Gap of a frustration-free condensate with 6 modes

N bosons with annihilators a, b, c, d, e, f have the Hamiltonian H/N, where H = B₁†B₁ + B₂†B₂ + B₃†B₃ + B₄†B₄ + B₅†B₅ + B₆†B₆ + B₇†B₇ and
B₁ = ac − 2b²
B₂ = 2ae − bd
B₃ = af − 2be
B₄ = 2af − cd
B₅ = 4be − cd
B₆ = bf − ce
B₇ = df − 4e²
Bound the least nonzero level Δ as N → ∞.

All bounds are rounded outwards (lower ones down, upper ones up). The percentage width comes from the printed bounds.

H is a sum of positive terms hᵢⱼ, one for each pair of particles. On monomials in the creation operators it acts by differentiation, and is an integer matrix. It conserves n(b) + 2n(c) − 2n(d) − n(e) and n(b) + 2n(c) − n(d) + n(f). Two particles: H = [[1,−4], [−2,8]] on ac,b²; H = [[4,−2], [−2,1]] on ae,bd; H = [[5,−2,−2], [−2,20,−4], [−2,−4,2]] on af,be,cd; H = [[1,−1], [−1,1]] on bf,ce; H = [[1,−8], [−4,32]] on df,e²; and H = 0 on any other pair. So a pair term has norm 33.

Upper bounds. A condensate φ on which every B vanishes has zero energy. Move one boson to an eigenvector of the weighted sum of ∇B∇Bᵀ/|φ|². That state is an eigenstate of H/N up to an error of order 1/√N, so each nonzero eigenvalue x is at least Δ. A search for condensates with low x gave these examples. By amplitudes a:b:c:d:e:f,
1:0:0:0:0:0 has [[0,0,0,0,0,0], [0,0,0,0,0,0], [0,0,1,0,0,0], [0,0,0,0,0,0], [0,0,0,0,4,0], [0,0,0,0,0,5]], x³(x − 1)(x − 4)(x − 5) = 0, so Δ ≤ 1.
0:0:1:0:0:0 has [[1,0,0,0,0,0], [0,0,0,0,0,0], [0,0,0,0,0,0], [0,0,0,2,0,0], [0,0,0,0,1,0], [0,0,0,0,0,0]], x³(x − 1)²(x − 2) = 0, so Δ ≤ 1.
0:0:0:1:0:0 has [[0,0,0,0,0,0], [0,1,0,0,0,0], [0,0,2,0,0,0], [0,0,0,0,0,0], [0,0,0,0,0,0], [0,0,0,0,0,1]], x³(x − 1)²(x − 2) = 0, so Δ ≤ 1.
0:0:0:0:0:1 has [[5,0,0,0,0,0], [0,1,0,0,0,0], [0,0,0,0,0,0], [0,0,0,1,0,0], [0,0,0,0,0,0], [0,0,0,0,0,0]], x³(x − 1)²(x − 5) = 0, so Δ ≤ 1.
1:0:0:1:0:0 has [[0,0,0,0,0,0], [0,1,0,0,−2,0], [0,0,3,0,0,−2], [0,0,0,0,0,0], [0,−2,0,0,4,0], [0,0,−2,0,0,6]]/2, x³(x − 1)(2x − 5)(2x − 7) = 0, so Δ ≤ 1.
0:0:1:0:0:1 has [[6,0,0,−2,0,0], [0,1,0,0,−1,0], [0,0,0,0,0,0], [−2,0,0,3,0,0], [0,−1,0,0,1,0], [0,0,0,0,0,0]]/2, x³(x − 1)²(2x − 7) = 0, so Δ ≤ 1.

Lower bounds. H² sums products of pair terms that coincide (≥ 0), share one particle (T) or are disjoint (R ≥ 0). If T + tR ≥ κH for n particles and some fixed t, averaging over the n-subsets of N particles gives T + tR(n − 3)/(N − 3) ≥ κH(N − 2)/(n − 2). For large N the left side is at most H², so Δ ≥ κ/(n − 2). For n = 3, κ is the least generalized eigenvalue away from the zero mode. On the classes of connected states on which H acts, leaving out repeated spectra:
a²c,ab²: H = [[2,−4], [−4,8]], T = [[2,−4], [−4,8]], κ = 1
a²e,abd: H = [[8,−2], [−4,1]], T = [[32,−8], [−16,4]], κ = 4
a²f,abe,acd,b²d: H = [[10,−2,−2,0], [−4,24,−4,−4], [−4,−4,3,−4], [0,−2,−2,10]], T = [[50,−18,−12,16], [−36,168,−8,−100], [−24,−8,8,0], [16,−50,0,34]], 35κ³ − 486κ² + 1611κ − 440 = 0, κ = 0.2996
abc,b³: H = [[1,−12], [−2,24]], T = [[16,−192], [−32,384]], κ = 16
abf,ace,b²e,bcd: H = [[6,−1,−4,−2], [−1,6,−4,−2], [−2,−2,48,−4], [−2,−2,−8,3]], T = [[14,2,−112,6], [2,18,−160,10], [−56,−80,1440,−112], [6,10,−224,20]], 49κ³ − 1624κ² + 4592κ − 3152 = 0, κ = 1.101
acf,b²f,bce,c²d: H = [[6,−4,−2,−4], [−2,10,−1,0], [−2,−2,21,−8], [−2,0,−4,4]], T = [[14,−24,8,−12], [−12,34,−25,16], [8,−50,57,−24], [−6,16,−12,8]], 8κ³ − 57κ² + 72κ − 5 = 0, κ = 0.07370
adf,ae²,bde,cd²: H = [[6,−8,−2,−4], [−4,40,−2,0], [−2,−4,21,−8], [−2,0,−4,4]], T = [[14,−96,20,−12], [−48,544,−104,32], [20,−208,60,−24], [−6,32,−12,8]], 8κ³ − 135κ² + 261κ − 116 = 0, κ = 0.6626
aef,bdf,be²,cde: H = [[9,−2,−4,−2], [−2,3,−8,−1], [−2,−4,72,−4], [−2,−1,−8,3]], T = [[44,4,−208,0], [4,6,−320,32], [−104,−160,3360,−208], [0,32,−416,20]], 20κ³ − 923κ² − 1064κ + 20048 = 0, κ = −4.979
af²,bef,cdf,ce²: H = [[10,−2,−2,0], [−4,21,−4,−2], [−4,−4,3,−8], [0,−1,−4,34]], T = [[50,−12,−12,20], [−24,45,4,−74], [−24,4,8,−24], [20,−37,−12,130]], 107κ³ − 1134κ² + 3327κ − 2120 = 0, κ = 0.8784
def,e³: H = [[1,−24], [−4,96]], T = [[64,−1536], [−256,6144]], κ = 64
That proves nothing.
For n = 4, t = 1, κ is the least generalized eigenvalue away from the zero mode. On the worst classes of connected states on which H acts, leaving out repeated spectra:
abf²,acef,b²ef,bcdf,bce²,c²de: H = [[12,−1,−4,−2,0,0], [−2,11,−4,−2,−4,−4], [−4,−2,50,−4,−2,0], [−4,−2,−8,5,−8,−2], [0,−2,−2,−4,74,−8], [0,−2,0,−1,−8,6]], T + R = [[100,−9,−144,−10,28,8], [−18,87,−176,18,−200,−20], [−144,−88,1644,−116,−204,32], [−20,18,−232,39,−328,54], [28,−100,−204,−164,3684,−456], [8,−10,32,27,−456,58]], κ = −2.763
adef,ae³,bd²f,bde²,cd²e: H = [[10,−24,−4,−4,−4], [−4,108,0,−2,0], [−2,0,5,−8,−1], [−2,−6,−8,73,−8], [−2,0,−1,−8,5]], T + R = [[134,−2016,−4,−136,−12], [−336,8544,32,−336,32], [−2,96,20,−344,64], [−68,−1008,−344,3576,−440], [−6,96,64,−440,48]], κ = −5.279
aef²,bdf²,be²f,cdef,ce³: H = [[14,−2,−4,−2,0], [−2,5,−8,−1,0], [−4,−8,73,−4,−3], [−4,−2,−8,4,−24], [0,0,−1,−4,99]], T + R = [[138,8,−232,−12,60], [8,20,−344,29,48], [−232,−344,3546,−196,−414], [−24,58,−392,95,−1656], [20,16,−138,−276,6726]], κ = −4.042
That proves nothing.

Lower bounds on Δ as n grows. Knabe's version uses only the n-particle gap ε and the pair term's norm, and the other columns are κ/(n − 2):
n | largest matrix | gap ε of H ≥ | Knabe (ε − 33)/(n − 2) | t = 0 | t = 1 | t = 100 | seconds
3 | 4 | 3 | none | fails (≈ −5.0) | fails (≈ −5.0) | fails (≈ −5.0) | 0.05
4 | 8 | 4 | none | fails (≈ −2.9) | fails (≈ −2.6) | fails (≈ −0.81) | 0.1
5 | 10 | 5 | none | fails (≈ −1.8) | fails (≈ −1.5) | 0.435 | 0.2
7 | 20 | 7 | none | fails (≈ −0.96) | fails (≈ −0.32) | 0.576 | 0.5
10 | 47 | 10 | none | fails (≈ −0.30) | 0.454 | 0.685 | 2

So 0.685 ≤ Δ ≤ 1, a width of 32% of the upper bound. A worst state (uncertified) at n = 10, t = 100 has mean composition 1:10:79:4:<1:6%, against 0:0:100:0:0:0% for the nearest tied best condensate above.